Cutting 2,2′-bithiophene into fragments: lower bounds in the Hubbard model

The molecule is C₈H₆S₂, with the SMILES c1csc(-c2cccs2)c1. Its 10 heavy atoms, numbered in that order, have one π orbital each, and the 11 bonds are 1–2–…–9, 1–10, 4–10 and 5–9. The Hamiltonian is H = −t Σ hᵢⱼ + Σ εᵢnᵢ + U Σ nᵢ↑nᵢ↓, where hᵢⱼ = Σσ (c†ᵢσ cⱼσ + h.c.) hops along a bond. Here t = 1 and U = 2, so energies are in units of t. The site energy εᵢ is −2 on sulfurs 3 and 9, and 0 elsewhere.

We bound E₀, the lowest energy of this finite lattice model with 12 π electrons, using interacting pieces of at most six atoms.

Bounds are rounded outwards (lower ones down, upper ones up). Gaps and percentages come from the printed numbers.

From above, the best determinant found gives −11.872 and a Lanczos vector of spin 0 over 44,100 determinants gives E₀ ≤ −12.408, with a hopping energy of −12.2. For a lower bound, put xᵢ = nᵢ − 1 and qᵢ = xᵢ²/2. Since Σxᵢ = 2, the on-site terms equal 2Σqᵢ − 2x₃ − 2x₉ − 2, and any multiple μ(Σxᵢ − 2) can be subtracted. If H is cut into pieces, E₀ is at least the sum of their lowest eigenvalues, each taken over all electron numbers N and spins S (Anderson's bound).

Start with the pentagons with linking pieces. A linking piece is a bond that those rings miss, with its neighbours if that makes at most six. Each term is shared equally among those of the three pieces that contain it. Here μ = 0, which leaves a constant of −2. Like pieces share a row.

piece | how many | N, S | energy ≥
−(h₁₂ + h₁,₁₀ + h₂₃) − (1/2)(h₃₄ + h₄,₁₀) + 2(q₁ + q₂) + q₃ + q₄ + q₁₀ − x₃ | 2 | 6, 0 | −3.954
−(1/2)(h₃₄ + h₄,₁₀ + h₅₆ + h₅₉) − h₄₅ + q₃ + q₄ + q₅ + q₆ + q₉ + q₁₀ − (x₃ + x₉) | 1 | 8, 0 | −3.354

So E₀ ≥ −2 − 2×3.954 − 3.354 = −13.262. The pieces' ground states disagree: ⟨h₃₄⟩ is 0.60 in {3, 4, 5, 6, 9, 10} but 1.00 in {1, 2, 3, 4, 10} (the symmetry-averaged trial state has 0.90), and ⟨q₃⟩ is 0.302 in {1, 2, 3, 4, 10} but 0.450 in {3, 4, 5, 6, 9, 10} (the trial state has 0.343). Moving a little of a term to the piece where it contributes the higher energy raises the sum.

The next table tunes the shares, then adds a free-electron piece that spans the whole graph (its minimum is −Σ|one-electron levels|), and then lets overlapping pieces trade terms Sᵢ·Sⱼ, xᵢxⱼ and longer hops that cancel in the sum. Each entry has its own tuned μ.

pieces | how many | atoms in each | equal | tuned | free piece | trades | gap/hopping energy | seconds
bonds | 11 | 2 | −17.609 | −17.178 | −14.355 | −14.355 | 16% | 1.1
stars (an atom and its neighbours) | 10 | 3–4 | −14.361 | −13.540 | −13.301 | −12.925 | 4.2% | 1.5
connected triples | 14 | 3 | −15.054 | −14.098 | −13.455 | −13.171 | 6.3% | 1.9
pentagons with linking pieces | 3 | 5–6 | −13.229 | −12.913 | −12.838 | −12.602 | 1.6% | 5.6
connected sets of four | 20 | 4 | −14.307 | −13.028 | −12.941 | −12.675 | 2.2% | 7.7
bonds with all their neighbours | 11 | 4–6 | −13.803 | −12.746 | −12.746 | −12.554 | 1.2% | 12

For the bonds with all their neighbours, the three steps remove 76%, 0% and 14% of the equal shares' gap.

Here is a whole certificate on the pentagons with linking pieces, with the shares from the column “trades” rounded. Here μ = 0.92, which leaves a constant of −0.16. Copies are images under the symmetry (1↔7, 2↔8, 3↔9, 4↔5, 6↔10). A piece's slack is its mean in the symmetry-averaged trial state less its bound.

piece | copies | N, S | energy ≥ | slack
−0.98h₁₂ + 0.03h₁₃ − 0.02h₁₄ − h₁,₁₀ − 0.79h₂₃ − 0.11h₂₄ − 0.08h₂,₁₀ − 0.06h₃₄ + 0.3h₃,₁₀ − 0.23h₄,₁₀ + 2(q₁ + q₂) + 1.49q₃ − 0.01q₄ + 1.96q₁₀ − 0.91x₁ − 0.77x₂ − 1.75x₃ − 0.03x₄ − 0.62x₁₀ + 0.05x₃x₄ + 0.06x₃x₁₀ + 0.02x₄x₁₀ − 0.27S₃·S₄ + 0.13S₃·S₁₀ − 0.2S₄·S₁₀ | 2 | 6, 1 | −3.375 | 0.031
−0.94(h₃₄ + h₅₉) − 0.14(h₃₅ + h₄₉) + 0.05(h₃₆ + h₉,₁₀) + 0.09h₃₉ − 0.47(h₃,₁₀ + h₆₉) − 0.78h₄₅ − 0.07(h₄₆ + h₅,₁₀) − 0.63(h₄,₁₀ + h₅₆) + 0.01h₆,₁₀ + 0.51(q₃ + q₉) + 2.01(q₄ + q₅) + 0.04(q₆ + q₁₀) − 0.96(x₃ + x₉) − 1.04(x₄ + x₅) − 0.28(x₆ + x₁₀) − 0.05(x₃x₄ + x₅x₉) − 0.06(x₃x₁₀ + x₆x₉) − 0.02(x₄x₁₀ + x₅x₆) + 0.27(S₃·S₄ + S₅·S₉) − 0.13(S₃·S₁₀ + S₆·S₉) + 0.2(S₄·S₁₀ + S₅·S₆) | 1 | 7, 1/2 | −4.044 | 0.068
−0.02(h₁₂ + h₇₈) − 0.03(h₁₃ + h₇₉) + 0.02(h₁₄ + h₅₇) − 0.21(h₂₃ + h₈₉) + 0.11(h₂₄ + h₅₈) + 0.08(h₂,₁₀ + h₆₈) + 0.14(h₃₅ + h₄₉) − 0.05(h₃₆ + h₉,₁₀) − 0.09h₃₉ + 0.17(h₃,₁₀ + h₆₉) − 0.22h₄₅ + 0.07(h₄₆ + h₅,₁₀) − 0.14(h₄,₁₀ + h₅₆) − 0.01h₆,₁₀ − 0.01(x₁ + x₇) − 0.15(x₂ + x₈) − 0.21(x₃ + x₉) + 0.15(x₄ + x₅) − 0.02(x₆ + x₁₀) | 1 | free | −1.669 | 0.085

So E₀ ≥ −0.16 − 2×3.375 − 4.044 − 1.669 = −12.623. The slacks of all copies add up to 0.215, which is this certificate's gap, and 40% of that lies in the free piece. The best entry in the table of all the cuts gives −12.554 ≤ E₀ ≤ −12.408.